Band bottom of a base-centred orthorhombic array of quantum dots with space group Cmcm

A particle in the infinite continuum has H = −∇²/(4π²) + V. The cell is spanned by perpendicular vectors of lengths 1, 0.8 and 1.25, with the extra translation (1/2, 1/2, 0). With centres in fractional coordinates, V = −1.5 in balls of radius 0.28 centred at (0, 0.45, 3/4) and (0, 0.55, 1/4); and V = 0 elsewhere. Bound its least energy E₀.

Bounds are rounded outwards (lower ones down, upper ones up), and each term in a sum's upper bound is rounded up. Percentage widths come from the printed numbers.

The balls fill f = 4×(4π/3)×0.28³ ≈ 0.367809 of the cell. So ⟨V⟩ ≈ −0.55171, its variance is σ² ≈ 0.5232, and −1.5 ≤ E₀ ≤ −0.551. Wave vectors are listed in the reciprocal basis, so exp(2πi G·r) is periodic for integers G = (h, j, l) with h + j even, and |G|² = h² + 1.5625j² + 0.64l². The ground state is periodic, and every wave but the constant has kinetic energy t = |G|² ≥ 0.64. Temple's bound fails, since 0.64 − 1.5 doesn't exceed ⟨V⟩. Capping all those t at 0.64 lowers H to 0.64 + V minus 0.64 times the projector on the constant. So E is a lower bound if 0.64 + V − E is positive, with harmonic mean at least 0.64. At E = −1.164 that mean is 1/(0.367809/0.304 + 0.632191/1.804) ≈ 0.6409.

The Fourier coefficients are V(G) = V f F S, where F = 3(sin x − x cos x)/x³ at x = 2π|G| × radius, and S is the mean of exp(−2πi G·r) over the centres. Let w sum |V(G)|² over a set of equivalent G, so that by Parseval the w total σ². Among the first shells, it vanishes for (0, 0, 1), (2, 0, 1) and (0, 0, 3). Off the constant, H ≥ t − 1.5, so by the Schur complement any E below −0.86 with Σ w/(t − 1.5 − E) ≤ ⟨V⟩ − E is a lower bound. Try E = −0.861, with F and w calculated from unrounded values:

G | count | t | x | F | S | w | w/(t − 0.639) ≤
(0, 0, 2) | 2 | 2.56 | 2.81 | 0.402 | −1 | 0.09826 | 0.0512
(1, 1, 0) | 4 | 2.5625 | 2.82 | 0.401 | −0.951 | 0.1774 | 0.0923
(1, 1, 1) | 8 | 3.2025 | 3.15 | 0.302 | 0.309 | 0.0212 | 0.0083
(2, 0, 0) | 2 | 4 | 3.52 | 0.200 | 1 | 0.0243 | 0.0073
(1, 1, 2) | 8 | 5.1225 | 3.98 | 0.091 | 0.951 | 0.0182 | 0.0041

The remaining 0.184, or 35% of σ², has t ≥ 6.25 and adds at most 0.0328. The total, 0.1960, is under ⟨V⟩ − E ≥ 0.3092, so E₀ ≥ −0.861, which beats −1.164.

In real space, cut out a ball of radius 0.315 around each dot, with a free (Neumann) wall, which can only lower the energy. These don't overlap, and H ≥ 0 between them. At E = −1.088 the radial solution sin(qr)/r has q ≈ 4.033, no node, and u′/u ≈ −1.665 at r = 0.28. The outer solution, with decay rate 6.554 and no slope at the wall, has the lower value −1.666 there. Joined, they make a positive u with Hu ≥ Eu, so E₀ ≥ −1.088, which is no better than −0.861.

Now keep all waves below t = Λ, and write [g] for a function's matrix in them. Schur's bound subtracts ([V²] − [V]²)/(Λ − 1.5 − E) from [V]. Capping the kinetic energy at Λ replaces [V] by [1/(Λ + V − E)]⁻¹ − Λ + E, since a positive g is at least [1/g]⁻¹. Either way, E is a lower bound if t plus that matrix has no eigenvalue below E.

waves | Λ | Ritz (upper) | Schur | capped | width/(⟨V⟩ − E₀) | time
1 | 0.640 | −0.55 | −1.45 | −1.17 | 435% | 8 ms
17 | 4 | −0.668 | −0.754 | −0.735 | 47% | 3 ms
43 | 8.32 | −0.686 | −0.711 | −0.709 | 16% | 5 ms
157 | 17.6 | −0.6926 | −0.6989 | −0.6987 | 4.3% | 26 ms
399 | 33.3 | −0.6937 | −0.6961 | −0.6961 | 1.7% | 0.2 s
979 | 61.6 | −0.69419 | −0.69511 | −0.69510 | 0.64% | 2.0 s

So −0.69510 ≤ E₀ ≤ −0.69419. The table's percentages take ⟨V⟩ − E₀ as 0.14248. From 157 waves on, the width falls about as Λ^−1.5. The Ritz state has kinetic energy 0.15, and 56% of its weight in the balls, which fill 37%.

Second-order perturbation theory has Σw/t ≈ 0.0384 + 0.0692 + 0.0066 + 0.0061 + 0.0036, plus at most 0.0295. Its energy, in [−0.706, −0.675], isn't placed on either side of E₀ by these bounds.

At other strengths:

V scaled by | ⟨V⟩ | capped, one wave | E₀ from 399 waves
−1 | 0.552 | 0.180 | [0.4350, 0.4370]
0.25 | −0.138 | −0.193 | [−0.1466, −0.1463]
1 | −0.552 | −1.164 | [−0.6961, −0.6937]
4 | −2.207 | −5.612 | [−4.148, −4.126]